Ising model on the tetragonal hyperhoneycomb net, with J₁, J₁′, J₂, J₂′ and J₃

The infinite tetragonal hyperhoneycomb net has sites (0,1,−1), (0,0,0), (0,0,2), (1,0,3), repeated with periods (2,0,0), (0,2,0) and (1,1,6), with metric R² = 3x² + 3y² + z². Each site has a spin σ = ±1, and H = Σ J σᵢσⱼ, counting each pair once, with couplings labelled by symmetry class.

class | R² | example | pairs per site
1 | 4 | (0,1,−1) to (0,0,0), Δz = ±1 | 1
1′ | 4 | (0,0,0) to (0,0,2), Δz = ±2 | 1/2
2 | 12 | (0,0,0) to (1,0,3), Δz = ±3 | 2
2′ | 12 | (0,0,0) to (0,2,0), ends share 1 class-1 neighbour | 1
3 | 16 | (0,0,0) to (2,0,2), Δz = ±2 | 2

Bound the ground-state energy per site, E₀, for (J₁, J₁′, J₂, J₂′, J₃) = (3, −1, 1, 1, 1), (5, 5, 2, 3, 1), (4, 4, 4, 3, 1) and (3, −2, −1, 2, −1).

With spatial averages C = ⟨σᵢσⱼ⟩, the energy per site is E = J₁C₁ + (1/2)J₁′C₁′ + 2J₂C₂ + J₂′C₂′ + 2J₃C₃. An inequality that holds in every state of a small cluster can be averaged over all the cluster's symmetry images. That makes it a linear constraint on these moments in any configuration, periodic or not. Below, a, b, c, … are the values on a cluster's sites, in order, and brackets give the classes of their pairs. Each step adds a constraint that the last optimum violates, and minimizes E again. The steps were picked from a wider search, with the final certificate known.

For (3, −1, 1, 1, 1), E = 3C₁ − (1/2)C₁′ + 2C₂ + C₂′ + 2C₃. Term by term, E ≥ −17/2 at the moments (C₁, C₁′, C₂, C₂′, C₃) = (−1, 1, −1, −1, −1).
On the right triangle a (0,1,−1), b (0,0,0), c (0,2,2) [ab in class 1; ac in 2; bc in 3], ⟨(a+b+c)²⟩ = 3 + 2C₁ + 2C₂ + 2C₃ ≥ 1, as the sum is odd, so L₁ = 1 + C₁ + C₂ + C₃ ≥ 0. It was −2 at the last optimum; now linear programming gives E ≥ −9/2 at (−1, 1, −1, −1, 1).
On the triangle a (0,1,−1), b (0,0,0), c (0,2,0) [ab, ac in 1; bc in 2′], (a+b+c)² ≥ 1 gives L₂ = 1 + 2C₁ + C₂′ ≥ 0. It was −2; now E ≥ −7/2 at (0, 1, −1, −1, 0).
The certificate is E + 7/2 = 2L₁ + (1/2)L₂ + (1/2)(1 − C₁′) + (1/2)(1 + C₂′), in which no term is negative. From above, a search of periodic cells suggests σ = −1 only where x − y ≡ 0, 1 mod 4 (8-site cell). Per cell 4 of 8, 0 of 4, 8 of 16, 8 of 8 and 16 of 16 pairs are antiparallel, and the moments are (0, 1, 0, −1, −1), so E₀ = −7/2.
Relative to the ordering energy (a uniformly random configuration’s energy minus this one’s), 7/2, the gap went 143%, 29%, 0, and dropping one constraint reopens it to 86% (L₁) or 29% (L₂). The simpler choice of σ = −1 only where z ≡ 1 mod 2 (4-site cell) has moments (−1, 1, −1, 1, 1), so the certificate's nonzero term is 1 + C₂′ = 2, and it lies (1/2)·2 = 1 above the lower bound.

For (5, 5, 2, 3, 1), E = 5C₁ + (5/2)C₁′ + 4C₂ + 3C₂′ + 2C₃. With L₁ and L₂, E ≥ −19/2 at (0, −1, −1, −1, 0).
On (0,1,−1), (0,0,0), (0,0,2) [ab in 1; bc in 1′; ac in 2], (a+b+c)² ≥ 1 gives L₃ = 1 + C₁ + C₁′ + C₂ ≥ 0. It was −1; now E ≥ −15/2 at (0, −1, 0, −1, −1).
On (0,0,0), (0,2,0), (0,0,2) [ac in 1′; ab in 2′; bc in 3], (a+b+c)² ≥ 1 gives L₄ = 1 + C₁′ + C₂′ + C₃ ≥ 0. It was −2; now E ≥ −7 at (0, 0, −1, −1, 0).
On (0,1,−3), (0,0,0), (0,2,0) [ab, ac in 2; bc in 2′], (a+b+c)² ≥ 1 gives L₅ = 1 + 2C₂ + C₂′ ≥ 0. It was −2; now E ≥ −11/2 at (−1/3, −1/3, −1/3, −1/3, −1/3).
On a (0,−1,−1), b (2,−1,−1), c (0,1,−1), d (2,1,−1), e (0,0,0), f (2,0,0), g (0,0,2), k (2,0,2), l (1,0,3), add these lines, whose means follow the arrows:
  2(gl + kl) + ae + bf + ce + df → 8C₁
  2(eg + fk) → 4C₁′
  2(el + fl) + ag + bk + cg + dk → 8C₂
  2gk + ac + bd → 4C₂′
  2(ek + fg) → 4C₃
  2ef − (ab + cd) → 0, in a further class 2″, with R² = 12
Over 2⁹ states the least sum is −8, so L₆ = 2 + 2C₁ + C₁′ + 2C₂ + C₂′ + C₃ ≥ 0. It was −1/3; now E ≥ −5 at (−1/4, −1/2, −1/4, −1/2, 0).
The certificate is E + 5 = (3/4)L₂ + (1/2)L₃ + (1/2)L₄ + (1/4)L₅ + (3/2)L₆. Take σ = −1 only at (0,1,−3), (2,1,−3), (−2,1,−1), (−2,0,0), (0,0,0), (2,0,0), (0,4,0), (0,−2,2), (0,0,2), (0,2,2), (2,2,2), (3,0,3), (3,2,3), (−1,0,5), (1,0,5), (3,0,5), with periods (1,−3,6), (−3,1,6), (3,3,6) (32-site cell). Per cell 20 of 32, 12 of 16, 40 of 64, 24 of 32 and 32 of 64 pairs are antiparallel, which matches the optimum, so E₀ = −5.
Relative to the ordering energy, 5, the gap went 90%, 50%, 40%, 10%, 0, and dropping one constraint reopens it to 25% (L₂), 5.0% (L₃), 10% (L₄), 5.0% (L₅) or 10% (L₆). For general couplings the multipliers are (J₁ − 2J₂ + 2J₂′ − 4J₃)/4 on L₂, (J₁′ − 4J₃)/2 on L₃, (J₁′ + 2J₂′ − J₁ − 2J₂)/4 on L₄, (2J₂ + 2J₂′ − J₁ − 4J₃)/4 on L₅ and (J₁ − J₁′ + 2J₂ − 2J₂′ + 8J₃)/4 on L₆. Varying J₃ alone, the proof holds for 1/4 ≤ J₃ ≤ 5/4. Below 1/4 the structure is beaten by σ = −1 only where x + y − z ≡ 0 mod 4 (8-site cell), with moments (0, −1, 0, −1, 1).

For (4, 4, 4, 3, 1), E = 4C₁ + 2C₁′ + 8C₂ + 3C₂′ + 2C₃. With L₁ to L₆, E ≥ −6 at (−1/2, 0, −1/2, 0, 0).
The certificate is E + 6 = L₁ + L₃ + 2L₅ + L₆. Take σ = −1 only where 3x + 3y − 5z ≡ 0, 2, 6, 20 mod 24 (16-site cell). Per cell 12 of 16, 4 of 8, 24 of 32, 8 of 16 and 16 of 32 pairs are antiparallel, which matches the optimum, so E₀ = −6.
Relative to the ordering energy, 6, dropping one constraint reopens the gap to 17% (L₁), 17% (L₃), 50% (L₅) or 5.6% (L₆). For general couplings the multipliers are (J₁ − J₁′ + 2J₂ − 2J₂′)/2 on L₁, (2J₁ − J₁′ − 4J₃)/4 on L₂, (J₁ + 2J₂ − 2J₂′ − 4J₃)/2 on L₃, (4J₂ − J₁′ − 4J₃)/4 on L₅ and (J₁′ + 2J₂′ + 4J₃ − J₁ − 2J₂)/2 on L₆. Varying J₂ alone, the proof holds for 3 ≤ J₂ ≤ 5. Above 5 the structure is beaten by σ = −1 only where z ≡ 1 mod 2 (4-site cell), with moments (−1, 1, −1, 1, 1).

For (3, −2, −1, 2, −1), E = 3C₁ − C₁′ − 2C₂ + 2C₂′ − 2C₃. With L₁ to L₆, E ≥ −7 at (0, 1, 1, −1, 1).
On the sites of L₁, (a+b−c)² ≥ 1 gives L₇ = 1 + C₁ − C₂ − C₃ ≥ 0. It was −1; now E ≥ −5 at (0, 1, 1, −1, 0).
On the sites of L₄, (a+b−c)² ≥ 1 gives L₈ = 1 − C₁′ + C₂′ − C₃ ≥ 0. It was −1; now E ≥ −4 at (−1/3, 1, 1, −1/3, −1/3).
On the sites of L₅, (b+c−a)² ≥ 1 gives L₉ = 1 − 2C₂ + C₂′ ≥ 0. It was −4/3; now E ≥ −7/2 at (−1/2, 1, 1/2, 0, 0).
On the sites of L₃, (a+b−c)² ≥ 1 gives L₁₀ = 1 + C₁ − C₁′ − C₂ ≥ 0. It was −1; now E ≥ −10/3 at (−1/3, 1/3, 1/3, −1/3, 1/3).
On a (0,−1,−1), b (2,−1,−1), c (0,1,−1), d (2,1,−1), e (0,−2,0), f (2,−2,0), g (0,0,0), k (2,0,0), l (0,2,0), m (2,2,0), o (0,0,2), p (2,0,2), r (1,0,3), add:
  2(ag + bk + cg + dk + or + pr) + ae + bf + cl + dm → 16C₁
  −3(go + kp) → −6C₁′
  −2(ao + bp + co + dp + gr + kr) → −12C₂
  3(ac + bd) + 2op + eg + fk + gl + km → 12C₂′
  −(eo + fp + lo + mp) − 3(gp + ko) → −10C₃
  4gk − 2(ab + cd) → 0, in class 2″
  ek + fg + gm + kl − 2(ad + bc) → 0, in a further class 5′, with R² = 24
Over 2¹³ states the least sum is −16, so L₁₁ = 8 + 8C₁ − 3C₁′ − 6C₂ + 6C₂′ − 5C₃ ≥ 0. It was −4/3; now E ≥ −3 at (−1/2, 1/2, 0, 0, 1/2).
The certificate is E + 3 = (1/4)L₂ + (1/2)L₇ + (1/4)L₈ + (1/4)L₁₁. Take σ = −1 only where x + y − z ≡ 0 mod 4 (8-site cell). Per cell 4 of 8, 4 of 4, 8 of 16, 8 of 8 and 0 of 16 pairs are antiparallel, and the moments are (0, −1, 0, −1, 1), so E₀ = −3.
Relative to the ordering energy, 3, the gap went 133%, 67%, 33%, 17%, 11%, 0, and dropping one constraint reopens it to 6.7% (L₂), 11% (L₇), 6.7% (L₈) or 11% (L₁₁). The simpler choice of σ = −1 only where z ≡ 1 mod 2 (4-site cell) has moments (−1, 1, −1, 1, 1), so the certificate's nonzero term is L₁₁ = 4, and it lies (1/4)·4 = 1 above the lower bound.

The searches whose results were kept took 1 s.